Resonant atoms and molecules on the triangular bilayer at filling 2

Each site of the infinite triangular bilayer (one layer directly above the other) holds any number of atoms a and molecules b, with n = n_a + 2n_b. A site has 6 in-plane bonds and 1 interlayer bond.
H = −Σ_in-plane K_ij − Σ_interlayer K_ij + Σ u_i, with K_ij = a_i†a_j + ½b_i†b_j + h.c. and u = 30n(n − 1) − 30n_b − (15/2)(b†a² + h.c.).
Bound e, the lowest energy per site at mean density ⟨n⟩ = 2.

Bounds and percentage ranges are rounded outwards (lower ends down, upper ends up). Gaps and other percentages come from the printed numbers.

Anderson's bound writes H as a sum of overlapping cluster Hamiltonians h, each at least its lowest level. A chemical potential handles the density: replacing u by v = u − 30n shifts e by −60. Each h conserves N = Σ n, so small N can be diagonalized (levels at or near the minimum are rounded down, to certified floors). For the tail of large N, h is bounded by a sum of one-site floors, since ±K_ij ≤ n_i + n_j, and b†a² + h.c. ≤ 4n_b + ¼n_a(n_a − 1) gives u ≥ −(465/8)n + (225/8)n².
An in-plane bond has h = −K₁₂ + (1/7)(v₁ + v₂). For N = 0…5 the lowest levels are 0, −5.286, −9.042, −9.469, −9.598, 1.262. For whole n the floor is (225/56)n² − (761/56)n ≥ 8n − 801/28 on each end, so h ≥ 8N − 801/14, which is at least −9.2143 from N = 6 on.
An interlayer bond has the same h as an in-plane bond.
So e ≥ 60 + 3 × (−9.598) + 1/2 × (−9.598) ≥ 26.407.

Trial states bound e from above. The best Gutzwiller product of one-site states that was found has n = 2. On-site energy 26.629 and hopping 0 give e ≤ 26.629. Products of clusters of 2 sites, holding all the interlayer bonds, give 26.625. Those of 3 sites, holding 1/3 of the in-plane bonds, give 26.621. A pair gas starts from n = 2 everywhere, each site in its lowest state, with energy 26.629. Exciting a bond to the normalized first-order correction to its two sites costs Δ = 120.3, with matrix element τ = 1.012 on in-plane and interlayer bonds. Let ψ be the square root of a distribution that excites disjoint bonds with weight y² each, y = 0.0084. As ψ ≥ 0 and no off-diagonal element of H is positive, other hops can be dropped, and a bond that is excited with probability w adds at most w(Δ − 2τ/y). The monomer–dimer recursion gives w ≥ 0.00007049. With 3 and 1/2 bonds per site that adds at most −0.029, so e ≤ 26.600.

In the table, a cluster's bonds first have equal weights within a class, each with its share of its ends. Then each u, n and bond gets its own weight. The chemical potential is optimized for every entry. Sectors up to the listed N (lower for a row's smaller clusters) are certified one by one, on symmetric states, which hold the lowest level by Perron–Frobenius. An asterisk means that the tail's floor is reached, so a higher N could do better. Gaps from the reweighted bounds to 26.600 are relative to T = 0.0594, the size of the retained hopping energy in the pair gas.
clusters | sites | N ≤ | states in the largest sector | e ≥ (equal) | e ≥ (reweighted) | gap | seconds
bonds | 2, 2 | 18 | 195 | 26.407 | 26.407 | 325% | 0.3
pairs of adjacent bonds of one class + interlayer bonds | 3, 2 | 12 | 634 | 26.464 | 26.497* | 173% | 0.7
triangles + interlayer bonds | 3, 2 | 10 | 122 | 26.500 | 26.502 | 165% | 0.1
two triangles on one bond + interlayer bonds | 4, 2 | 15 | 5644 | 26.521 | 26.534 | 111% | 2

Once averaged over the lattice's symmetries, a state has the same ⟨n⟩, ⟨u⟩ and ⟨K⟩ throughout each class, and reweighting exploits that. The optimum of the equally weighted two triangles on one bond + interlayer bonds has these uncertified averages:
part | averages | its best share of the class's u or K
α: 2 sites of degree 2 | ⟨n⟩ = 2.00, ⟨u⟩ = 26.75 | 0.10
β: 2 sites of degree 3 | ⟨n⟩ = 2.00, ⟨u⟩ = 26.70 | 0.69
4 in-plane bonds α–β | ⟨K⟩ = 0.05 | 0.69
1 in-plane bond β–β | ⟨K⟩ = 0.05 | 0.31
γ: 2 sites of degree 1 | ⟨n⟩ = 2.00, ⟨u⟩ = 26.87 | 0.21
1 interlayer bond γ–γ | ⟨K⟩ = 0.13 | 1.00
After reweighting, ⟨u⟩ = 26.71 to 26.73 on sites, ⟨K⟩ = 0.05 on in-plane bonds and ⟨K⟩ = 0.09 on interlayer bonds. Leaving the weights of n, of u or of the bonds unoptimized gives 26.528, 26.523 or 26.531. With all weights free, also making equivalent sites agree on every P(n) up to n = 5 gives 26.537. Thus 26.537 ≤ e ≤ 26.600, and the Gutzwiller bound is too high by 48% to 155% of T.

With the hopping scaled by s, using reweighted two triangles on one bond + interlayer bonds (the Gutzwiller bound stays at 26.629):
s | e ≥
1/4 | 26.623
1/2 | 26.606
3/4 | 26.577
5/4 | 26.477 (limited by the tail)
3/2 | 26.404 (limited by the tail)
2 | 26.200
As e is concave in s, the true hopping energy at s = 1 is at least (26.404 − 26.6)/0.5 = −0.392 and at most (26.6 − 26.623)/0.75 < −0.030.